Density-matrix bounds for BiH₂ as its Bi–H bonds stretch, (7e, 6o)

The model geometry is C2v, with these bond lengths in Å: each Bi–H 1.80. Angle: H1–Bi–H2 90°. From there Bi–H1 and Bi–H2 are set to r = 1.5, 1.8, 2.2, 2.6, 3.1, 3.6 and 4.5 Å, the pieces moving rigidly. At each point H is the Coulomb Hamiltonian of 7 electrons in the 6 natural orbitals of a ²B₁ CASSCF/def2-SVP (core potential on Bi) solution, with 9 inner orbitals (4 a₁, 1 a₂, 2 b₁, 2 b₂) kept full. This finite model is defined by its integrals in double precision, and its lower bounds say nothing about the continuum.

Orbitals at 1.8 Å (C2v labels; main atomic weights):
1 (a₁): Bi 6s
2 (a₁): σ(Bi–H); Bi 6p 55%, H 1s 44%
3 (b₂): σ(Bi–H); H 1s 56%, Bi 6p 43%
4 (b₁): Bi 6pπ
5 (b₂): σ*(Bi–H); Bi 6p 55%, H 1s 44%
6 (a₁): σ*(Bi–H); H 1s 47%, Bi 6p 41%

E(r) is H's lowest doublet eigenvalue, in millihartree (mEh) from −214.685 hartree. The correlation energy will mean its depth below Φ, the high-spin determinant of these orbitals with most weight in that state. How do the lower bounds hold up along this path, and what do they prove about its shape?

Energy bounds are rounded outwards (lower ones down, upper ones up). The gaps and percentages that follow come from the printed numbers, and are rounded up where marked ≤.

⟨H⟩ is linear in the one- and two-electron density matrices (the moments), so its minimum under conditions that every state obeys is a lower bound, here certified in interval arithmetic. The minimizing moments are called the optimum. With annihilators a, occupations n = a†a and their total N, ⟨B†B⟩ ≥ 0 for any linear combination B of monomials aa (D), a†a† (Q) or a†a (G). For aaa (T1) or a†aa (T2), the three-electron terms cancel in ⟨B†B + BB†⟩ ≥ 0. With S_z = S = 1/2, the sum rules are ⟨X(N↑ − 4)⟩ = ⟨X(N↓ − 3)⟩ = ⟨XS₊⟩ = 0 for X = 1 or a†a.

Full CI gives the trial state Ψ (²B₁), which is numerically exact, so the gaps below are the lower bounds' own slack.
r | natural occupations | weight of Φ | correlation energy | E ≤
1.5 Å | 2.00 1.98 1.97 1.00 0.03 0.02 | 0.97 | 31.2 | 26.853
1.8 Å | 2.00 1.96 1.95 1.00 0.05 0.04 | 0.95 | 41.7 | −41.909
2.2 Å | 2.00 1.90 1.89 1.00 0.11 0.10 | 0.89 | 64.4 | −10.063
2.6 Å | 2.00 1.77 1.76 1.00 0.24 0.24 | 0.75 | 101 | 42.108
3.1 Å | 2.00 1.48 1.48 1.00 0.53 0.52 | 0.46 | 172 | 81.875
3.6 Å | 2.00 1.24 1.24 1.00 0.76 0.76 | 0.26 | 250 | 94.432
4.5 Å | 2.00 1.07 1.07 1.00 0.93 0.93 | 0.16 | 344 | 98.265
At 3.1 Å, 3.6 Å and 4.5 Å, Φ is a poor reference. It may lie well above the Hartree–Fock determinant, which would make the relative gaps there look smaller.

Lower bounds, with each gap as a share of the correlation energy:
r | DQ | DQG | DQG+T1 | DQG+T1+T2
1.5 Å | 6.0 (67%) | 25.491 (4.4%) | 26.509 (1.1%) | 26.850 (0.0096%)
1.8 Å | −59.65 (43%) | −43.253 (3.2%) | −42.332 (1.0%) | −41.914 (0.012%)
2.2 Å | −35.3 (39%) | −11.826 (2.7%) | −10.709 (1.0%) | −10.078 (0.023%)
2.6 Å | 1.1 (41%) | 39.14 (2.9%) | 41.178 (0.92%) | 42.053 (0.054%)
3.1 Å | 12.0 (41%) | 77.98 (2.3%) | 81.111 (0.44%) | 81.802 (0.042%)
3.6 Å | −8.1 (41%) | 92.553 (0.75%) | 94.221 (0.084%) | 94.413 (0.0076%)
4.5 Å | −27.0 (36%) | 98.044 (0.064%) | 98.249 (0.0047%) | 98.263 (≤ 0.00059%)
mean seconds | 0.05 | 0.09 | 0.2 | 0.8

Next is the DQG optimum, uncertified. An eigenvalue is the least value of a condition's mean square over B with coefficients of norm 1 (– if above −10⁻⁵).
r | DQG gap | largest difference from Ψ's occupations | T1 eigenvalue | T2 eigenvalue | gap closed by T1
1.5 Å | 1.362 | 0.0017 | −0.0021 | −0.0033 | 75%
1.8 Å | 1.344 | 0.0032 | −0.0023 | −0.0045 | 69%
2.2 Å | 1.763 | 0.0057 | −0.0064 | −0.011 | 63%
2.6 Å | 2.968 | 0.014 | −0.021 | −0.032 | 69%
3.1 Å | 3.895 | 0.013 | −0.042 | −0.061 | 80%
3.6 Å | 1.879 | 0.032 | −0.052 | −0.084 | 89%
4.5 Å | 0.221 | 0.015 | −0.067 | −0.12 | 93%

At 1.8 Å, Ψ has the leading weights |222100⟩ 0.953, |211111⟩ 0.019, |220120⟩ 0.0079 (digits are occupations of that point's natural orbitals, in order). The DQG optimum violates T2, for example on orbitals 3 [σ(Bi–H)] and 4 [Bi 6pπ]. For B = a†₃↑a₄↓a₄↑ (braces are anticommutators), {B†, B} = (1−n₃↑)n₄↑n₄↓ + n₃↑(1−n₄↑)(1−n₄↓) = n₃↑ − n₃↑n₄↑ − n₃↑n₄↓ + n₄↑n₄↓ has the rounded mean 0.0000 in Ψ, but −0.0012 in that optimum. Alone, this inequality gives E ≥ −43.239, closing 1.0% of the gap.

That optimum also violates T1, for example on orbitals 2 [σ(Bi–H)] and 4 [Bi 6pπ]. For B = a₄↓a₄↑a₂↓, {B†, B} = n₂↓n₄↑n₄↓ + (1−n₂↓)(1−n₄↑)(1−n₄↓) = 1 − n₂↓ − n₄↑ − n₄↓ + n₂↓n₄↑ + n₂↓n₄↓ + n₄↑n₄↓ has the rounded mean 0.0000 in Ψ, but −0.0015 in that optimum. Alone, this inequality gives E ≥ −43.241, closing 0.9% of the gap.

At 3.1 Å, where the DQG gap is largest in mEh, Ψ has the leading weights |222100⟩ 0.463, |211111⟩ 0.142, |220120⟩ 0.078. The DQG optimum violates T1, for example on orbitals 2, 3 [σ(Bi–H)] and 5 [σ*(Bi–H)]. Take B₁ = a₅↑a₂↓a₂↑ and B₂ = a₅↑a₃↓a₃↑.
rounded mean of | Ψ | DQG
{B₁†, B₁} = n₂↑n₂↓n₅↑ + (1−n₂↑)(1−n₂↓)(1−n₅↑) = 1 − n₂↑ − n₂↓ − n₅↑ + n₂↑n₂↓ + n₂↑n₅↑ + n₂↓n₅↑ | 0.219 | 0.218
{B₂†, B₂} = n₃↑n₃↓n₅↑ + (1−n₃↑)(1−n₃↓)(1−n₅↑) | 0.016 | −0.007
{B₁†, B₂} = [n₅↑ + (1−n₅↑)]a†₂↑a†₂↓a₃↓a₃↑ = a†₂↑a†₂↓a₃↓a₃↑ | 0.049 | 0.068
The last column's −0.007 for B₂ is already impossible, and the cross term makes it worse. For B = B₁ − 2B₂, ⟨B†B + BB†⟩ = 0.218 − 4×0.007 − 4×0.068 = −0.082, against 0.087 in Ψ. Alone, this 2×2 block gives E ≥ 78.13, closing 3.9% of the gap.

That optimum also violates T2, for example on orbitals 2, 3 [σ(Bi–H)] and 5, 6 [σ*(Bi–H)]. Take B₁ = a†₅↓a₆↓a₆↑ and B₂ = a†₃↓a₆↑a₂↓.
rounded mean of | Ψ | DQG
{B₁†, B₁} = (1−n₅↓)n₆↑n₆↓ + n₅↓(1−n₆↑)(1−n₆↓) = n₅↓ − n₅↓n₆↑ − n₅↓n₆↓ + n₆↑n₆↓ | 0.199 | 0.194
{B₂†, B₂} = n₂↓(1−n₃↓)n₆↑ + (1−n₂↓)n₃↓(1−n₆↑) | 0.077 | 0.065
{B₁†, B₂} = −[n₆↑ + (1−n₆↑)]a†₃↓a†₆↓a₅↓a₂↓ = −a†₃↓a†₆↓a₅↓a₂↓ | −0.100 | −0.124
In the last column the cross term's size exceeds the Cauchy–Schwarz limit √(0.194×0.065) = 0.112. For B = B₁ + 2B₂, ⟨B†B + BB†⟩ = 0.194 + 4×0.065 − 4×0.124 = −0.042, against 0.107 in Ψ. Alone, this 2×2 block gives E ≥ 78.00, closing 0.5% of the gap.

At 4.5 Å, Ψ has the leading weights |211111⟩ 0.166, |222100⟩ 0.156, |220120⟩ 0.123. The DQG optimum violates T1, for example on orbitals 2, 3 [σ(Bi–H)] and 5, 6 [σ*(Bi–H)]. Take B₁ = a₆↓a₃↑a₂↑ and B₂ = a₅↑a₃↓a₃↑.
rounded mean of | Ψ | DQG
{B₁†, B₁} = n₂↑n₃↑n₆↓ + (1−n₂↑)(1−n₃↑)(1−n₆↓) = 1 − n₂↑ − n₃↑ − n₆↓ + n₂↑n₃↑ + n₂↑n₆↓ + n₃↑n₆↓ | 0.054 | 0.019
{B₂†, B₂} = n₃↑n₃↓n₅↑ + (1−n₃↑)(1−n₃↓)(1−n₅↑) | 0.000 | −0.003
{B₁†, B₂} = −[n₃↑ + (1−n₃↑)]a†₂↑a†₆↓a₅↑a₃↓ = −a†₂↑a†₆↓a₅↑a₃↓ | 0.001 | 0.058
The last column's −0.003 for B₂ is already impossible, and the cross term makes it worse. For B = B₁ − B₂, ⟨B†B + BB†⟩ = 0.019 − 0.003 − 2×0.058 = −0.100, against 0.052 in Ψ. Alone, this 2×2 block, the better of two tried, gives E ≥ 98.052, closing 3.6% of the gap.

One point's lower bound and another's upper bound enclose E(4.5 Å) − E(1.8 Å), which the trial energies put at 140.174.
conditions | at least | at most | width over that
DQG | 98.044 − (−41.909) = 139.953 | 98.265 − (−43.253) = 141.518 | 1.1%
DQG+T1 | 98.249 − (−41.909) = 140.158 | 98.265 − (−42.332) = 140.597 | 0.31%
DQG+T1+T2 | 98.263 − (−41.909) = 140.172 | 98.265 − (−41.914) = 140.179 | 0.0050%
DQ proves that 1.8 Å is the lowest of these points in this orbital space.